Weighted Anderson clusters for the spin-(½, 5/2) Heisenberg dimerized J₁–J₂ chain

Each cell n ∈ ℤ has spins aₙ and bₙ of lengths ½ and 5/2 (ħ = 1), and

H = Σₙ [aₙ·bₙ + 1.5 bₙ·aₙ₊₁ + 0.5 (aₙ·aₙ₊₁ + bₙ·bₙ₊₁)].

Bound the ground-state energy per cell, e, by sharing each coupling among its copies in a finite cluster, equally and then optimally.

Gaps come from the printed, rounded bounds.

If the translates of K add up to H, then e is at least K's lowest level. All bounds are verified and rounded outwards. On the consecutive sites a₁, b₁, a₂, b₂ (written a₁…b₂), equal shares give

K = (1/2) (a₁·b₁ + a₂·b₂ + a₁·a₂ + b₁·b₂) + (3/2) b₁·a₂.

For total spin 1, with a₁ + b₁ and a₁ + b₁ + a₂ of lengths (2, 3/2), (2, 5/2), (3, 5/2) or (3, 7/2), the matrix is [[−261/40, −√14/60, 7√10/60, 0], [−√14/60, −18/5, 13√35/280, 5√7/42], [7√10/60, 13√35/280, −145/28, √5/42], [0, 5√7/42, √5/42, −123/56]]. The lowest sectors of K begin at −5.625 for total spin 0 (2 multiplets), −6.625 for 1 (4), −5.625 for 2 (4) and −4.125 for 3 (4). So e ≥ −6.625.

The lowest multiplet has ⟨a₁·b₁⟩ = −1.56 and ⟨a₂·b₂⟩ = 1.11. To first order, moving part of a positive coupling to a copy with a higher mean raises the level. Optimizing and rounding gives

K = a₂·b₂ + 1.5 b₁·a₂ + 0.5 a₁·a₂ + 0.5 b₁·b₂.

For total spin 0, with a₁ + b₁ of length 2 or 3, the matrix is [[−25/6, √35/24], [√35/24, −67/12]]. The lowest sectors of K begin at −5.625 for total spin 0, −5.604 for 1, −5.098 for 2 and −4.138 for 3. So e ≥ −5.625.

Matrix-product states of bond dimension χ give e ≤ −4.748 (χ = 2), −4.978 (χ = 4), −5.006 (χ = 8), −5.026 (χ = 16), −5.030 (χ = 32) and −5.031 (χ = 48). For 6 of the 10 clusters tried, picked by their results, the table has the lower bound with equal shares, that level's total spin, and the bound with optimized shares. A gap is the distance to −5.031 as a fraction of |e| ≈ 5.031.

cluster | spins | states | equal shares | total spin | gap | optimized | gap | time
b₁…a₃ | 4 | 144 | −5.907 | 1 | 17% | −5.625 | 12% | 0.01 s
b₁…b₃ | 5 | 864 | −5.180 | 5/2 | 3.0% | −5.177 | 2.9% | 0.04 s
b₁…a₄ | 6 | 1728 | −5.235 | 1 | 4.1% | −5.158 | 2.5% | 0.1 s
a₁…a₄ | 7 | 3456 | −5.959 | 3/2 | 18% | −5.155 | 2.5% | 0.3 s
b₁…b₄ | 7 | 10368 | −5.184 | ½ | 3.0% | −5.140 | 2.2% | 0.6 s
b₁…a₅ | 8 | 20736 | −5.180 | 0 | 3.0% | −5.129 | 1.9% | 2 s

So −5.129 ≤ e ≤ −5.031. The lower bound comes from the row b₁…a₅, by a separate certificate that is not printed. Optimized, b₁…b₃ already beats the −5.180 of eight spins with equal shares. On a₁…a₄ optimizing gains 0.804. With the rest kept equal, reweighting aₙ·bₙ alone recovers 94% of the unrounded gain; bₙ·aₙ₊₁ alone, 0.4%; aₙ·aₙ₊₁ and bₙ·bₙ₊₁ alone, 34% (separate gains need not add up).

On b₁…a₅, the rounded shares below, listed from left to right, prove e ≥ −5.132. This cluster's −5.129 in the table above uses the shares before rounding. At the optimum, some state of the lowest level gives all copies of a term one mean. The means are uncertified.

term | copies' means at equal shares | new shares | common mean at the optimum | trial state
aₙ·bₙ | 0.94, 0.78, 1.11 | 0.21, 0.45, 0.34 | 0.940 | 0.852
bₙ·aₙ₊₁ | −1.72, −1.71, −1.71, −1.74 | 0.16, 0.55, 0.7, 0.09 | −1.744 | −1.720
aₙ·aₙ₊₁ | −0.15, −0.19, −0.17 | 0.01, 0.24, 0.25 | −0.143 | −0.144
bₙ·bₙ₊₁ | −7.21, −6.04, −7.47 | 0.19, 0.24, 0.07 | −6.760 | −6.464

Periodic rings have the uncertified energies per cell −4.4552 for 3 cells (above [−5.129, −5.031]) and −5.1258 for 4 (inside).

With coupling J on aₙ·aₙ₊₁ and bₙ·bₙ₊₁, the cluster a₁…b₂ has these rounded best shares. The upper bounds use χ ≤ 16.

J | equal-share bound | shares of aₙ·bₙ | e ≥ | e ≤
0.25 | −4.776 | 0, 1 | −3.599 | −3.444
0.75 | −8.544 | 0, 1 | −7.75 | −6.720
1 | −10.505 | 0, 1 | −9.955 | −8.483
1.5 | −14.521 | 0.5, 0.5 | −14.521 | −12.118